A strict-correlation bound on the ground state of three electrons hopping on 7 sites of a square lattice

A finite lattice model has three spin-polarized electrons, at most one per site. The sites are A (0,0), B (1,0), C (2,0), D (1,1), E (2,1), F (3,1), G (4,1):

  A B C
    D E F G

The screened pair energy 200 exp(−r/2)/r is rounded to w = 121, 70, 37, 29, 15, 13, 6 at squared distances r² = 1, 2, 4, 5, 9, 10, 17. A trap 24r² around E gives the rounded site energies v = A 120, B 48, C 24, D 24, E 0, F 24, G 96. With n_i counting the particles on site i, the Hamiltonian is Ĥ = T + Σ v_i n_i + W, where W is the total repulsion and T hops with amplitude −t = −10 along the bonds AB, BC, BD, CE, DE, EF, FG. E₀ is its lowest eigenvalue.

Bounds are rounded outwards (lower ones down, upper ones up). Gaps come from the printed numbers.

The pair energies are
    B   C   D   E   F   G
A 121  37  70  29  13   6
B     121 121  70  29  13
C          70 121  70  29
D             121  37  15
E                 121  37
F                     121

Upper bounds. Without hopping, the best configuration (list of occupied sites) is CDF, with repulsion 70 + 70 + 37 = 177 and site energy 72, so E₀ ≤ 249. A trial vector from diagonalizing 35 states gives E₀ ≤ 235.67, with ⟨n⟩ = A 0.003, B 0.07, C 0.93, D 0.97, E 0.04, F 0.70, G 0.29. Gaps are relative to the 13.33 that hopping gains.

Lower bounds. For any potential u, Ĥ = (T + Σ (v_i + u_i) n_i) + (W − Σ u_i n_i). The first part describes free fermions, and is at least the sum of its lowest filled levels, which are rounded down here. The second is classical, and is at least its minimum over the 35 configurations.
1. Take u = 0. The filled levels sum to −9.69 + 20.03 + 24.00 = 34.34. The classical minimum is 72, at ACG (tied with AEG). So E₀ ≥ 106.34 (gap 970%).
2. Take u = −v, which leaves bare hopping. The filled levels sum to −22.64 − 12.80 − 4.89 = −40.33. The classical minimum is 177 + 72 = 249, at CDF. So E₀ ≥ 208.67 (gap 203%).
3. Take the mean field of the trial occupations, Σ_{j≠i} w_ij ⟨n_j⟩, rounded and shifted: u = (14, 148, 30, 0, 221, 34, 20). The filled levels sum to 22.86 + 52.65 + 55.85 = 131.36. The classical minimum is 120 − 389 = −269, at BEG. So E₀ ≥ −137.64 (gap 2801%).
4. Maximize over u, which is Kohn–Sham theory with the strictly correlated functional, and round: u = (7, 55, 74.2, 74.2, 99.9, 63.4, 0). The filled levels sum to 74.73 + 82.89 + 98.20 = 255.82. The classical minimum is 72 − 106.9 = −34.9, at AEG (tied with BEG). So E₀ ≥ 220.92 (gap 111%).

Before u is rounded, mixtures of the free ground states and of the classical minima share one density, A 0.02, B 0.30, C 0.68, D 0.68, E 0.32, F 0.68, G 0.32 (uncertified). The gap of 14.75 has two sources: the trial vector lies 9.29 above step 4's sum of levels and 5.46 above its classical minimum. Eight of the vector's likeliest configurations are
configuration | repulsion W | Σu | W − Σu above its minimum | probability
CDF | 70 + 70 + 37 = 177 | 211.8 | 0.1 | 0.632
CDG | 70 + 29 + 15 = 114 | 148.4 | 0.5 | 0.261
BDF | 121 + 29 + 37 = 187 | 192.6 | 29.3 | 0.041
BCF | 121 + 29 + 70 = 220 | 192.6 | 62.3 | 0.012
DEG | 121 + 15 + 37 = 173 | 174.1 | 33.8 | 0.012
DEF | 121 + 37 + 121 = 279 | 237.5 | 76.4 | 0.0094
BDG | 121 + 13 + 15 = 149 | 129.2 | 54.7 | 0.0082
CEG | 121 + 29 + 37 = 187 | 174.1 | 47.8 | 0.0070

Changing the hopping, with u optimized anew and each gap relative to that hopping's gain:
t | E₀ ≥, with u = 0 | E₀ ≥, best u | E₀ ≤ | gap
2 | 119.3 | 245.79 | 248.28 | 346%
8 | 110.6 | 227.57 | 239.80 | 133%
10 | 106.3 | 220.92 | 235.67 | 111%
20 | 79.9 | 186.34 | 210.14 | 61%
80 | −116.6 | −48.03 | −18.64 | 11%
200 | −587.0 | −530.90 | −499.89 | 4.1%